A one-dimensional complex A₄B with contact forces

The real line holds four bosons A of mass 1 and charge −1 and one particle B of mass 1 and charge 4. H = Σpᵢ²/2mᵢ + Σgᵢⱼδ(xᵢ − xⱼ) over ten pairs (ħ = 1), with the charges' products g(AA) = 1 and g(AB) = −4. Is A₄B stable, and where is the bottom E of its spectrum?

Decimal bounds, including those on the margin of stability, are rounded outwards (lower ones down, upper ones up). Percentages come from the printed bounds.

A pair of reduced mass μ has the cusp exp(−κ|x|), with κ = −μg: κ(AA) = −1 × 1/2 = −1/2 and κ(AB) = 4 × 1/2 = 2. So AB is bound at −½ × 2 × 4 = −4.

Hall–Post: the internal kinetic energy is the sum of the pairs' relative ones with weights (mᵢ + mⱼ)/5, and each weight divides that pair's energy. Dropping the AA repulsion leaves E ≥ −4 × 4/(2/5) = −40.

Barta: E is at least the least Hψ/ψ of any positive ψ. The product ψ of the ten cusps cancels every δ, and decays in each gap at the rate a = Σκ of the pairs spanning it. With vᵢ = −∂ᵢ ln ψ/mᵢ, the three orderings up to reflection have
ordering | a | v | Hψ/ψ = −Σ½mv² | probability
AAAAB | 1/2, 2, 9/2, 8 | −1/2, −3/2, −5/2, −7/2, 8 | −1/8 − 9/8 − 25/8 − 49/8 − 32 = −85/2 | 1/35
AAABA | 1/2, 2, 9/2, 1/2 | −1/2, −3/2, −5/2, 4, 1/2 | −1/8 − 9/8 − 25/8 − 8 − 1/8 = −25/2 | 16/35
AABAA | 1/2, 2, 2, 1/2 | −1/2, −3/2, 0, 3/2, 1/2 | −1/8 − 9/8 − 9/8 − 1/8 = −5/2 | 18/35
The least value, in AAAAB, proves E ≥ −85/2 = −42.5000. The probabilities go as 1/Πa, halved for AABAA with no separate mirror image, and averaging gives E ≤ −115/14 ≤ −8.2142.

The v need not be a gradient. Squaring ∂ᵢ + mᵢvᵢ proves E ≥ −max Σ½mv² whenever the separation speeds of two neighbours, before and after their exchange, add up to at least −2g: −2 for AA and 8 for AB. The optimum rounds to this, with v reversed and negated in mirror images.
ordering | v | Σ½mv²
AAAAB | 0, −0.45, −1.45, −2.45, 4.36 | 13.65855
AAABA | −0.81, −1.81, −2.81, 2.12, 3.31 | 13.6394
AABAA | −2.07, −3.07, 0, 3.07, 2.07 | 13.7098
In AAABA, for instance, AA has 2 × (−1) = −2, AB has 4.93 + 3.07 = 8 with AABAA and BA has 1.19 + 6.81 = 8 with AAAAB. Hence E ≥ −13.7098.

For an upper bound, let the rate in a gap depend freely on the two groups that it separates: a = 1.7 for A–A₃B, 6.1 for B–A₄, 3.4 for A₂–A₂B and 4.9 for AB–A₃.
ordering | probability | v | Σ½mv² | contacts Σga
AAAAB | 0.1394 | −1.7, −1.7, −1.5, −1.2, 6.1 | 23.34 | 1.7 + 3.4 + 4.9 − 24.4 = −14.4
AAABA | 0.5002 | −1.7, −1.7, −1.5, 3.2, 1.7 | 10.58 | 1.7 + 3.4 − 19.6 − 6.8 = −21.3
AABAA | 0.3604 | −1.7, −1.7, 0, 1.7, 1.7 | 5.780 | 1.7 − 13.6 − 13.6 + 1.7 = −23.8
The unrounded entries give E ≤ −10.6105, and sums of 3, 8 and 24 such functions, with identical particles told apart and then symmetrized, give −11.1557, −11.3701 and −11.4140 (12 s).

Against E ≤ −11.4140, relative gaps are 250% for Hall–Post, 272% for Barta and 20% for the unrounded v, whose bound is −13.6621 (10 ms). Dropping the AA repulsion lowers that to −18.675. Uncertified, the optimum's multipliers (and the trial state) give probability 0.437 (0.492) to AAABA, 0.231 (0.316) to AABAA and 0.332 (0.192) to AAAAB, while ⟨δ⟩ is 0.54 (0.79) for AA and 1.91 (1.72) for AB.

The same bound on the fragments gives thresholds of at least −10.9184 for A + A₃B, at least −7.6951 for A₂ + A₂B, −4 for AB + A₃ and 0 for B + A₄. So A₄B is stable, by at least 0.4956, or about 4.3% of |E|.